Building Bazley's bound for ¹A₁, ³A₁ and ³B₂ in two electrons on charges 1/2, 1, 1/2 and 1/2 (centred triangle, R = 3 bohr)

Two electrons move in the continuum around fixed point charges: X(2), X(3) and X(4) form an equilateral triangle, at a distance R from X(1) at its centre, where R = 3. In atomic units Ĥ = h₁ + h₂ + 1/r₁₂, with h = −∇²/2 − (1/2)/r_X(1) − 1/r_X(2) − (1/2)/r_X(3) − (1/2)/r_X(4). Energies omit the Coulomb energy among the centres, 2·(1/4)/3 + (1/2)/3 + (1/4)/5.196 + 2·(1/2)/5.196 ≈ 0.574. The point group is C2v, with X(1) at (0, 0, −0.60), X(2) at (0, 0, 2.40), X(3) at (0, 2.60, −2.10) and X(4) at (0, −2.60, −2.10). In each of the sectors ¹A₁ (totally symmetric), ³A₁ and ³B₂ (transforming like y), the levels are E₀ ≤ E₁ ≤ …, with each multiplet counted once. Which configurations carry the lower bound on E₀?

Bounds are rounded outwards (lower ones down, upper ones up), and M's diagonal is rounded up with a margin. Gaps and percentages come from the printed numbers.

The states of h below −0.222 are counted by the eigenvalues above 1 of its Birman–Schwinger kernel. Expanding that in 2024 Sturmians, with a bound on the rest, shows that eigenvalue number 15 is at most 0.975, so there are only 14: 7×a₁ + 3×b₂ + 3×b₁ + a₂. Gaussian orbitals |i⟩ approximate those, and 3×a₁ + b₂ + 2×b₁ more, marked °, allow for correlation. Bounds on their residuals prove h ≥ Σ eᵢ|i⟩⟨i| − 0.222(1 − P), where P projects on all 20. These are the main ones used below, with their radius about the centre of charge, their mean inverse distance from each kind of centre (which shows where they sit) and their e:

orbital | √⟨r²⟩ | ⟨1/r_X(1)⟩ | ⟨1/r_X(2)⟩ | ⟨1/r_X(3)⟩ | e
1a₁ | 2.58 | 0.43 | 0.89 | 0.22 | −0.8847
2a₁ | 2.88 | 0.55 | 0.43 | 0.35 | −0.6702
1b₂ | 3.72 | 0.34 | 0.24 | 0.39 | −0.5265
3a₁ | 4.5 | 0.39 | 0.27 | 0.30 | −0.4148
2b₂ | 4.6 | 0.25 | 0.30 | 0.25 | −0.3665
4a₁ | 5.0 | 0.24 | 0.29 | 0.21 | −0.3550
5a₁ | 5.6 | 0.23 | 0.24 | 0.21 | −0.3108
3b₂ | 7.4 | 0.19 | 0.16 | 0.18 | −0.2586
7a₁ | 7.9 | 0.19 | 0.16 | 0.18 | −0.2300
8a₁° | 4.8 | 0.39 | 0.64 | 0.22 | −0.1786
4b₂° | 5.2 | 0.27 | 0.36 | 0.27 | −0.1737
9a₁° | 5.3 | 0.35 | 0.42 | 0.22 | −0.1468

Without repulsion a configuration has its bare energy, the sum of its e. A state with an electron outside P is only known to lie above −0.8847 − 0.222 = −1.1067, a ceiling on every bound from these orbitals. Bazley's projection restores part of the repulsion: by Cauchy–Schwarz, 1/r₁₂ is at least the operator that is (Q r₁₂ Q)⁻¹ on a set Q of configurations and 0 elsewhere, so that replacement lowers every level. A bound is set either by an eigenvalue of the matrix inside Q or by something left outside. Q starts from the lowest configuration. Each later step adds the lowest one outside if that holds the bound down, and otherwise the one that gains most at that step. The first few give a certificate: with their bare energies D on a diagonal and a rounded matrix M ≥ Q r₁₂ Q, completing squares in D + M⁻¹ − x leaves as many negative ones as there are eigenvalues below x. That is done with the exact M⁻¹ and shown rounded, without terms under 0.0005, and rounding M and x can leave it a little below the table's row for the same configurations. The conclusions use each table's last row, and not these short certificates.

¹A₁ has 10·11/2 (a₁⊗a₁) + 4·5/2 (b₂⊗b₂) + 5·6/2 (b₁⊗b₁) + 1·2/2 (a₂⊗a₂) = 81 configurations. From above, 256 correlated Gaussians give −1.3625, which leaves 0.4069 to recover from bare (1a₁)².

added to Q | its bare energy | bound set by | E₀ ≥ | recovered
(1a₁)² | −0.8847 − 0.8847 = −1.7694 | 1a₁ 2a₁ | −1.5549 | 52.7%
1a₁ 2a₁ | −0.8847 − 0.6702 = −1.5549 | Q's matrix | −1.3851 | 94.4%
1a₁ 3a₁ | −0.8847 − 0.4148 = −1.2995 | Q's matrix | −1.3825 | 95.1%
1a₁ 9a₁° | −0.8847 − 0.1468 = −1.0315 | Q's matrix | −1.3812 | 95.4%
(2a₁)² | −0.6702 − 0.6702 = −1.3404 | Q's matrix | −1.3800 | 95.7%
1a₁ 8a₁° | −0.8847 − 0.1786 = −1.0633 | Q's matrix | −1.3790 | 95.9%
2a₁ 3a₁ | −0.6702 − 0.4148 = −1.0850 | Q's matrix | −1.3781 | 96.2%
all 81 |  | Q's matrix | −1.3699 | 98.2%

For the first three, with x = −1.384:

rows of M | rows of M⁻¹, to four decimals | diagonal of D + M⁻¹ − x
2.45  −0.64  0.36 | 0.4307  0.0784  −0.0140 | 0.0453
−0.64  3.32  −1.10 | 0.0784  0.3396  0.0702 | 0.1687
0.36  −1.10  4.92 | −0.0140  0.0702  0.2200 | 0.3045

The quadratic form is about 0.304(v₃ − 0.046v₁ + 0.231v₂)² + 0.152(v₂ + 0.535v₁)² + 0.0010v₁². Outside Q nothing is below (2a₁)² at −1.3404, so E₀ ≥ −1.384, against the table's −1.3825. Ignoring everything outside Q, (1a₁)² alone, with its own ⟨r₁₂⟩, would give the false −1.7694 + 1/2.444 ≈ −1.360. Using only M's diagonal would give −1.361, which is 0.0015 above the upper bound.

³A₁ has 10·9/2 (a₁⊗a₁) + 4·3/2 (b₂⊗b₂) + 5·4/2 (b₁⊗b₁) = 61 configurations. From above, 256 correlated Gaussians give −1.3058, which leaves 0.2491 to recover from bare 1a₁ 2a₁.

added to Q | its bare energy | bound set by | E₀ ≥ | recovered
1a₁ 2a₁ | −0.8847 − 0.6702 = −1.5549 | Q's matrix | −1.3180 | 95.1%
2a₁ 3a₁ | −0.6702 − 0.4148 = −1.0850 | Q's matrix | −1.3147 | 96.4%
2a₁ 9a₁° | −0.6702 − 0.1468 = −0.8170 | Q's matrix | −1.3135 | 96.9%
2a₁ 5a₁ | −0.6702 − 0.3108 = −0.9810 | Q's matrix | −1.3128 | 97.2%
2a₁ 7a₁ | −0.6702 − 0.2300 = −0.9002 | Q's matrix | −1.3123 | 97.4%
1a₁ 3a₁ | −0.8847 − 0.4148 = −1.2995 | Q's matrix | −1.3119 | 97.6%
1b₂ 2b₂ | −0.5265 − 0.3665 = −0.8930 | Q's matrix | −1.3115 | 97.7%
all 61 |  | Q's matrix | −1.3087 | 98.8%

For the first three, with x = −1.315:

rows of M | rows of M⁻¹, to four decimals | diagonal of D + M⁻¹ − x
4.23  −0.74  −0.39 | 0.2444  0.0359  0.0186 | 0.0045
−0.74  5.13  −0.18 | 0.0359  0.2004  0.0091 | 0.4304
−0.39  −0.18  5.48 | 0.0186  0.0091  0.1841 | 0.6821

The quadratic form is about 0.682(v₃ + 0.027v₁ + 0.013v₂)² + 0.430(v₂ + 0.083v₁)² + 0.0010v₁². Outside Q nothing is below 1a₁ 3a₁ at −1.2995, so E₀ ≥ −1.315, against the table's −1.3135.

³B₂ has 10·4 (a₁⊗b₂) + 5·1 (b₁⊗a₂) = 45 configurations. From above, 256 correlated Gaussians give −1.1927, which leaves 0.2185 to recover from bare 1a₁ 1b₂.

added to Q | its bare energy | bound set by | E₀ ≥ | recovered
1a₁ 1b₂ | −0.8847 − 0.5265 = −1.4112 | 1a₁ 2b₂ | −1.2512 | 73.2%
1a₁ 2b₂ | −0.8847 − 0.3665 = −1.2512 | Q's matrix | −1.2022 | 95.7%
1b₂ 3a₁ | −0.5265 − 0.4148 = −0.9413 | Q's matrix | −1.2004 | 96.5%
1a₁ 3b₂ | −0.8847 − 0.2586 = −1.1433 | Q's matrix | −1.1993 | 97.0%
2a₁ 2b₂ | −0.6702 − 0.3665 = −1.0367 | Q's matrix | −1.1983 | 97.4%
2a₁ 4b₂° | −0.6702 − 0.1737 = −0.8439 | Q's matrix | −1.1980 | 97.6%
1b₂ 4a₁ | −0.5265 − 0.3550 = −0.8815 | Q's matrix | −1.1977 | 97.7%
all 45 |  | Q's matrix | −1.1960 | 98.5%

For the first three, with x = −1.202:

rows of M | rows of M⁻¹, to four decimals | diagonal of D + M⁻¹ − x
4.77  −0.61  −0.62 | 0.2161  0.0275  0.0230 | 0.0069
−0.61  4.66  0.17 | 0.0275  0.2183  −0.0036 | 0.1691
−0.62  0.17  5.62 | 0.0230  −0.0036  0.1806 | 0.4413

The quadratic form is about 0.441(v₃ + 0.052v₁ − 0.008v₂)² + 0.169(v₂ + 0.163v₁)² + 0.0012v₁². Outside Q nothing is below 2a₁ 1b₂ at −1.1967, so E₀ ≥ −1.202, against the table's −1.2004.

Taking out of the full Q every configuration with an orbital of one symmetry lowers the bounds by:

orbitals | ¹A₁ | ³A₁ | ³B₂
a₁ | 0.3995 (to bare (1a₁)²) | 0.2462 (to bare 1a₁ 2a₁) | 0.2152 (to bare 1a₁ 1b₂)
b₂ | 0.0022 | 0.0007 | 0.2152 (to bare 1a₁ 1b₂)
b₁ | 0.0024 | 0.0006 | 0.0003
a₂ | under 0.0001 | unused | 0.0003

The full bounds took 58 s. In the vector that attains each (uncertified), the slack comes from the projected repulsion and from replacing h by e. Those two parts reach from the unrounded bound up to that vector's own true energy, and so need not add up to the gap to the Gaussians' upper bound. That gap is also given relative to the ionization energy (the ion's ground energy, from a separate trial function, less this level's upper bound: −0.884 + 1.362 = 0.478 for ¹A₁, −0.884 + 1.305 = 0.421 for ³A₁, −0.884 + 1.192 = 0.308 for ³B₂).

sector | leading weights | true − projected repulsion | ⟨h₁ + h₂⟩ − bare | gap
¹A₁ | (1a₁)² 0.670, 1a₁ 2a₁ 0.249, 1a₁ 3a₁ 0.033 | 0.3158 − 0.3062 = 0.0096 | 0.0013 | 0.0074 (1.5%)
³A₁ | 1a₁ 2a₁ 0.949, 1a₁ 3a₁ 0.033, 2a₁ 3a₁ 0.0080 | 0.2324 − 0.2296 = 0.0028 | 0.0008 | 0.0029 (0.69%)
³B₂ | 1a₁ 1b₂ 0.943, 1a₁ 2b₂ 0.030, 1a₁ 3b₂ 0.014 | 0.2069 − 0.2019 = 0.0050 | 0.0005 | 0.0033 (1.1%)